From D towards DQG, one inequality at a time: H₂AlBr with Al–Br at 3.3 Å, (8e, 8o)

The model geometry is planar C2v, with these bond lengths in Å: Al–Br 2.26; each Al–H 1.58. Angle: H1–Al–H2 125°. From there Al–Br is set to 3.3 Å, the pieces moving rigidly. H is the Coulomb Hamiltonian of 8 electrons in the 8 natural orbitals of a ¹A₁ CASSCF/def2-SVP solution, with 21 inner orbitals (11 a₁, 1 a₂, 4 b₁, 5 b₂) kept full. This finite model is defined by its integrals in double precision, and its lower bounds say nothing about the continuum.

Orbitals (C2v labels; main atomic weights; outer means beyond the valence shells):
1 (b₁): Br 4pπ
2 (a₁): σ(Al–H); H 1s 49%, Al 3s 46%
3 (b₂): σ(Al–H); H 1s 61%, Al 3p 37%
4 (a₁): σ(Al–Br); Br 4p 75%, Al 3p 15%
5 (a₁): σ*(Al–Br, Al–H); Al 3s 37%, H 1s 20%, Br 4p 17%
6 (a₁): σ*(Al–Br, Al–H); Al 3p 37%, H 1s 27%, non-valence 22%
7 (b₂): σ*(Al–H); Al 3p 54%, H 1s 38%
8 (b₁): outer Br d

The determinant Φ with occupations |22220000⟩ lies at −2815.0703 hartree. E is H's lowest singlet eigenvalue, in millihartree (mEh) from there, and −E will be called the correlation energy. Starting from the D lower bound, how much does each short violated inequality of type Q or G buy?

Energy bounds are rounded outwards (lower ones down, upper ones up). The gaps and percentages that follow come from the printed numbers.

⟨H⟩ is linear in the one- and two-electron density matrices (the moments), so its minimum under conditions that every state obeys is a lower bound, here certified in interval arithmetic. The minimizing moments are called the optimum. With annihilators a, occupations n = a†a and their total N, ⟨B†B⟩ ≥ 0 for any linear combination B of monomials aa (D), a†a† (Q) or a†a (G). The moments are spin-invariant, and obey the sum rules ⟨X(N − 8)⟩ = ⟨XS_z⟩ = 0 for X = 1 or a†a.

Full CI (492 ¹A₁ functions) gives a state Ψ with the leading weights |22220000⟩ 0.948, |22202000⟩ 0.013, |21121010⟩ 0.0059, |22201100⟩ 0.0046, |21120110⟩ 0.0039, |22021100⟩ 0.0038 and occupations 1.990, 1.981, 1.969, 1.955, 0.055, 0.022, 0.017, 0.011. Ψ proves E ≤ −57.80 and is numerically exact, so a lower bound's gap to that is its own slack. D gives E ≥ −3247.3, a gap of 5518% of the correlation energy, and DQG gives E ≥ −62.23 (7.7%, in 0.1 s). Each step below finds a few monomials that expose a violation in the last optimum, imposes the condition on all their combinations (a small block of its matrix), and minimizes again. Progress is given as a share of the way from D to DQG. Moments are uncertified, and those of the D optimum include the occupations 0.000, 3.917, 0.001, 3.243, 0.696, 0.143, 0.000, 0.000.

Step 1. The optimum violates G on orbitals 2 [σ(Al–H)] and 4 [σ(Al–Br)]. For B = a†₂↑a₄↓, B†B = (1−n₂↑)n₄↓ = n₄↓ − n₂↑n₄↓ has the mean 0.009 in Ψ, but −4.618 in that optimum. Then E ≥ −3116.8, up by 130.5, and 4.1% of the way.

Step 2. The optimum violates G on orbitals 1 [Br 4pπ] and 2 [σ(Al–H)]. For B = a†₂↑a₁↓, B†B = n₁↓(1−n₂↑) = n₁↓ − n₁↓n₂↑ has the mean 0.010 in Ψ, but −5.597 in that optimum. Then E ≥ −3000.1, up by 116.7, and 7.8% of the way.

Step 3. The optimum violates G on orbitals 3 [σ(Al–H)] and 4 [σ(Al–Br)]. For B = a†₄↑a₃↓, B†B = n₃↓(1−n₄↑) = n₃↓ − n₃↓n₄↑ has the mean 0.022 in Ψ, but −3.236 in that optimum. Then E ≥ −2906.7, up by 93.4, and 11% of the way.

Step 4. The optimum violates G on orbitals 1 [Br 4pπ] and 3 [σ(Al–H)]. For B = a†₃↑a₁↓, B†B = n₁↓(1−n₃↑) = n₁↓ − n₁↓n₃↑ has the mean 0.016 in Ψ, but −2.532 in that optimum. Then E ≥ −2327.2, up by 579.5, and 29% of the way.

Step 5. The optimum violates Q on orbital 1 [Br 4pπ]. For B = a†₁↑a†₁↓, B†B = (1−n₁↑)(1−n₁↓) = 1 − n₁↑ − n₁↓ + n₁↑n₁↓ has the mean 0.002 in Ψ, but −1.990 in that optimum. Then E ≥ −2151.1, up by 176.1, and 34% of the way.

Step 6. The optimum violates G on orbitals 3 [σ(Al–H)], 4 [σ(Al–Br)] and 5 [σ*(Al–Br, Al–H)]. Take B₁ = a†₄↑a₃↓ and B₂ = a†₅↑a₃↓.
rounded mean of | Ψ | after step 5
B₁†B₁ = n₃↓(1−n₄↑) = n₃↓ − n₃↓n₄↑ | 0.022 | 0.000
B₂†B₂ = n₃↓(1−n₅↑) = n₃↓ − n₃↓n₅↑ | 0.964 | −0.238
B₁†B₂ = −n₃↓a†₅↑a₄↑ | 0.000 | −1.003
The last column's −0.238 for B₂ is already impossible, and the cross term makes it worse. For B = B₁ + B₂, ⟨B†B⟩ = 0.000 − 0.238 − 2×1.003 = −2.244, against 0.986 in Ψ. Then E ≥ −2107.8, up by 43.3, and 36% of the way.

Step 7. The optimum violates G on orbitals 2 [σ(Al–H)], 4 [σ(Al–Br)] and 5 [σ*(Al–Br, Al–H)]. Take B₁ = a†₂↑a₄↓ and B₂ = a†₅↑a₄↓.
rounded mean of | Ψ | after step 6
B₁†B₁ = (1−n₂↑)n₄↓ = n₄↓ − n₂↑n₄↓ | 0.009 | 0.000
B₂†B₂ = n₄↓(1−n₅↑) = n₄↓ − n₄↓n₅↑ | 0.965 | −0.218
B₁†B₂ = −n₄↓a†₅↑a₂↑ | 0.000 | −1.307
The last column's −0.218 for B₂ is already impossible, and the cross term makes it worse. For B = B₁ + B₂, ⟨B†B⟩ = 0.000 − 0.218 − 2×1.307 = −2.832, against 0.974 in Ψ. Then E ≥ −1990.1, up by 117.7, and 39% of the way.

Step 8. The optimum violates G on orbitals 1 [Br 4pπ] and 3 [σ(Al–H)]. Take B₁ = a†₃↑a₁↓ and B₂ = a†₁↑a₃↓.
rounded mean of | Ψ | after step 7
B₁†B₁ = n₁↓(1−n₃↑) = n₁↓ − n₁↓n₃↑ | 0.016 | 0.000
B₂†B₂ = (1−n₁↑)n₃↓ = n₃↓ − n₁↑n₃↓ | 0.005 | −0.312
B₁†B₂ = a†₁↓a₃↑a†₁↑a₃↓ = −a†₁↑a†₁↓a₃↓a₃↑ | 0.000 | 0.917
The last column's −0.312 for B₂ is already impossible, and the cross term makes it worse. For B = B₁ − B₂, ⟨B†B⟩ = 0.000 − 0.312 − 2×0.917 = −2.146, against 0.021 in Ψ. Then E ≥ −1967.5, up by 22.6, and 40% of the way.

Step 9. The optimum violates G on orbitals 3 [σ(Al–H)] and 4 [σ(Al–Br)]. For B = a†₃↑a₄↑, B†B = (1−n₃↑)n₄↑ = n₄↑ − n₃↑n₄↑ has the mean 0.015 in Ψ, but −0.796 in that optimum. Then E ≥ −1954.2, up by 13.3, and 41% of the way.

Step 10. The optimum violates G on orbitals 2 [σ(Al–H)], 4 [σ(Al–Br)] and 5 [σ*(Al–Br, Al–H)]. Take B₁ = a†₅↑a₂↓ and B₂ = a†₄↑a₂↓.
rounded mean of | Ψ | after step 9
B₁†B₁ = n₂↓(1−n₅↑) = n₂↓ − n₂↓n₅↑ | 0.966 | −0.062
B₂†B₂ = n₂↓(1−n₄↑) = n₂↓ − n₂↓n₄↑ | 0.022 | −0.175
B₁†B₂ = −n₂↓a†₄↑a₅↑ | 0.000 | −0.913
The last column's −0.175 for B₂ is already impossible, and the cross term makes it worse. For B = B₁ + B₂, ⟨B†B⟩ = −0.062 − 0.175 − 2×0.913 = −2.063, against 0.988 in Ψ. Then E ≥ −1902.5, up by 51.7, and 42% of the way.

Some later steps, taken in the same way:
step | type | the block's lowest eigenvalue | E ≥ | of the way | gap over −E
15 | G | −0.58 | −1560.7 | 53% | 2600%
20 | Q | −0.36 | −1466.9 | 56% | 2438%
30 | Q | −0.25 | −1159.8 | 66% | 1907%
40 | G | −0.27 | −927.1 | 73% | 1504%

At step 10, withdrawing the block of step 1, 2, 3, 4, 5, 6, 7, 8, 9 or 10 would cost under 0.1, 218.7, under 0.1, under 0.1, 146.2, 161.7, 45.6, 25.1, 30.0 or 51.7 mEh. After step 40, the whole matrices still have an eigenvalue of −0.81 in Q and −2.6 in G.